The inverse-distance sum at N in H₂PN from energy bounds alone

H₂PN is planar (yz), with P–N in that order along the twofold axis z. It has P–H = 1.43 Å, P–N = 1.52 Å and ∠HPN = 128°. Ĥ is the Coulomb Hamiltonian of 10 electrons (14 more are frozen) in 9 orbitals: 6a₁² 2b₂² 7a₁² 2b₁² 3b₂² of Hartree–Fock (RHF) in cc-pVDZ, and the 4 virtual combinations closest to the STO-3G space. Its rounded integrals define a finite-basis problem, not the continuum one. Energies are in mEh, with totals counted from E(RHF) = −396.229 Eh. The Fock levels are 6a₁ −796 (50% on P), 2b₂ −595 (49% on H), 7a₁ −497 (78% on N), 2b₁ −405 (63% on P), 3b₂ −392 (81% on N), 3b₁ 193 (63% on N), 8a₁ 282 (48% on H), 4b₂ 452 (56% on P) and 9a₁ 647 (60% on P). Percentages are uncertified weights of orbitals on sets of like atoms and, below, of vectors in excitations i → a of the RHF determinant (only the largest are listed).

ψ is the lowest of 1408 ¹A₁ states (in C₂v), and A is the inverse-distance sum at N, Σ1/r over the active electrons, with r measured from the N nucleus (in a₀⁻¹). Operators are projected on these states. Enclose ⟨A⟩ in ψ from the concavity of the lowest energy of Ĥ + λA, using a sharp floor under the second level and these trial states, found anew at each λ in fixed orbitals: Ritz vectors in the Hartree–Fock determinant's Krylov spaces. Bounds are rounded outwards. Widths are taken from the printed bounds; other table entries, intermediate steps and diagnostics use unrounded values.

As exceptions, the worked example's bounds on ⟨A⟩, its δ, each λ* and ratios quoted in the text come from the printed numbers. The Ritz bound U is rounded up, and Temple's L down.

Shell by shell, RHF gives 2×0.3746 (6a₁) + 2×0.2945 (2b₂) + 2×0.8078 (7a₁) + 2×0.5045 (2b₁) + 2×0.7513 (3b₂) ≈ 5.465. A's spectrum lies between A₋ = 2.62 and A₊ = 8.01. With ψ as a trial state, the lowest ¹A₁ level of Ĥ + λ(A − 5.47) obeys E₀(λ) ≤ E₀(0) + λ(⟨A⟩ − 5.47). So ⟨A⟩ is enclosed by a Ritz bound U ≥ E₀(0) and Temple's L = E − σ²/(β − E) ≤ E₀(±λ), where E and σ are a trial state's mean energy and spread. β is the second level (at λ = 0, 64% 2b₁ → 3b₁) rounded down, and is proved by an untimed Cholesky factorization after lifting the lowest state. λ is in mEh per a₀⁻¹.

Krylov 6 (6 functions) has U = −98.34. At λ = 100, L = −100.910 − 29.189²/(230 + 100.910) ≈ −103.49, so ⟨A⟩ ≥ 5.47 + (−103.49 + 98.34)/100 ≈ 5.41. At λ = −100, L = −103.524 − 38.757²/(225 + 103.524) ≈ −108.10, so ⟨A⟩ ≤ 5.47 + (−98.34 + 108.10)/100 ≈ 5.57.
λ | E | σ | β | L | ⟨A⟩
−500 | −202.81 | 71.2 | 100 | −219.55 | ≤ 5.72
−200 | −116.52 | 45.5 | 211 | −122.86 | ≤ 5.60
−100 | −103.52 | 38.8 | 225 | −108.10 | ≤ 5.57
−50 | −99.96 | 35.7 | 229 | −103.85 | ≤ 5.59
−20 | −98.76 | 34.1 | 231 | −102.29 | ≤ 5.67
0 | −98.35 | 33.1 | 231 | −101.67 | –
20 | −98.24 | 32.1 | 232 | −101.37 | ≥ 5.31
50 | −98.67 | 30.8 | 231 | −101.55 | ≥ 5.40
100 | −100.91 | 29.2 | 230 | −103.49 | ≥ 5.41
200 | −111.10 | 28.0 | 223 | −113.46 | ≥ 5.39
500 | −185.93 | 40.3 | 162 | −190.59 | ≥ 5.28

Summed over excited states, the uncertified curvature −E₀″(0) is χ = 2×0.108²/331 (64% 2b₁ → 3b₁) + 2×0.220²/546 (29% 2b₁² → 3b₁²) + 2×0.145²/588 (26% 2b₁² → 3b₁²) + 2×0.307²/744 (23% 7a₁ → 9a₁) + … ≈ 0.000783. If the uncertainty δ = U − L(0) = 3.33 and χ stayed constant, ±λ would give a width of 2δ/λ + χλ, which is least, 0.14, at λ* = √(6.66/0.000783) ≈ 92. Of the actual 0.16, rounding aside, about 53% comes from curvature, 36% from the errors of L and the rest from the error of U. Upper bounds E cannot replace L: doing so at λ = ±2 would claim [5.4821, 5.4837], and miss the true 5.4849.

For each trial space, trying round λ in a range set by λ*, the excitation gap and A's spread, and with the width in units of 0.0195, the distance from RHF's 5.4654 to the uncertified true 5.4849:
trial | dimension | ms each | δ | λ* | best λ tried | lower | upper | width
RHF | 1 | <0.1 | 540 | 1200 | 500, −200 | 2.6 | A₊ | 280
Krylov 2 | 2 | 2 | 82 | 460 | ±200 | 4.9 | 6.2 | 67
Krylov 4 | 4 | 3 | 12 | 180 | ±200 | 5.34 | 5.66 | 16
Krylov 6 | 6 | 5 | 3.3 | 92 | ±100 | 5.41 | 5.57 | 8.2
Krylov 8 | 8 | 6 | 0.78 | 45 | ±50 | 5.451 | 5.523 | 3.7
Krylov 12 | 12 | 9 | 0.018 | 6.8 | ±5 | 5.479 | 5.491 | 0.62
Krylov 16 | 16 | 12 | 0.00025 | 0.80 | ±1 | 5.4842 | 5.4856 | 0.072

From Krylov 6 to Krylov 16, δ shrinks 13000-fold and the width 110-fold. The RHF value, 5.46541, is first excluded by Krylov 12, and Krylov 16 proves that correlation in this space raises ⟨A⟩ by 0.0187 to 0.0202 a₀⁻¹. Of the uncertified shift, 0.0195, changes of occupation (chiefly 7a₁ −0.034, 2b₁ −0.081, 3b₁ +0.089, 8a₁ +0.047 and 4b₂ +0.036) supply 0.0083. The other 0.0112 is off-diagonal, A_pq times the density matrix, with its largest terms from 2b₁–3b₁ (2×0.303×0.108 ≈ 0.065), 3b₂–4b₂ (2×0.229×(−0.0848) ≈ −0.039) and 7a₁–8a₁ (2×0.175×(−0.0591) ≈ −0.021).

Varying P–N, with new orbitals but λ kept near its best value above, Krylov 16 gives:
P–N | RHF value | β − U | δ | λ | lower | upper
1.30 Å | 5.767 | 411 | 5.2×10⁻⁵ | ±0.5 | 5.76466 | 5.76525
1.52 Å | 5.465 | 330 | 0.00025 | ±1 | 5.4842 | 5.4856
1.80 Å | 5.066 | 221 | 0.0068 | ±5 | 5.1364 | 5.1434
2.10 Å | 4.575 | 133 | 0.13 | ±5 | 4.692 | 4.750
2.40 Å | 4.191 | 77 | 3.2 | ±5 | 3.7 | 5.1

So ⟨A⟩ falls at each step up to 2.10 Å.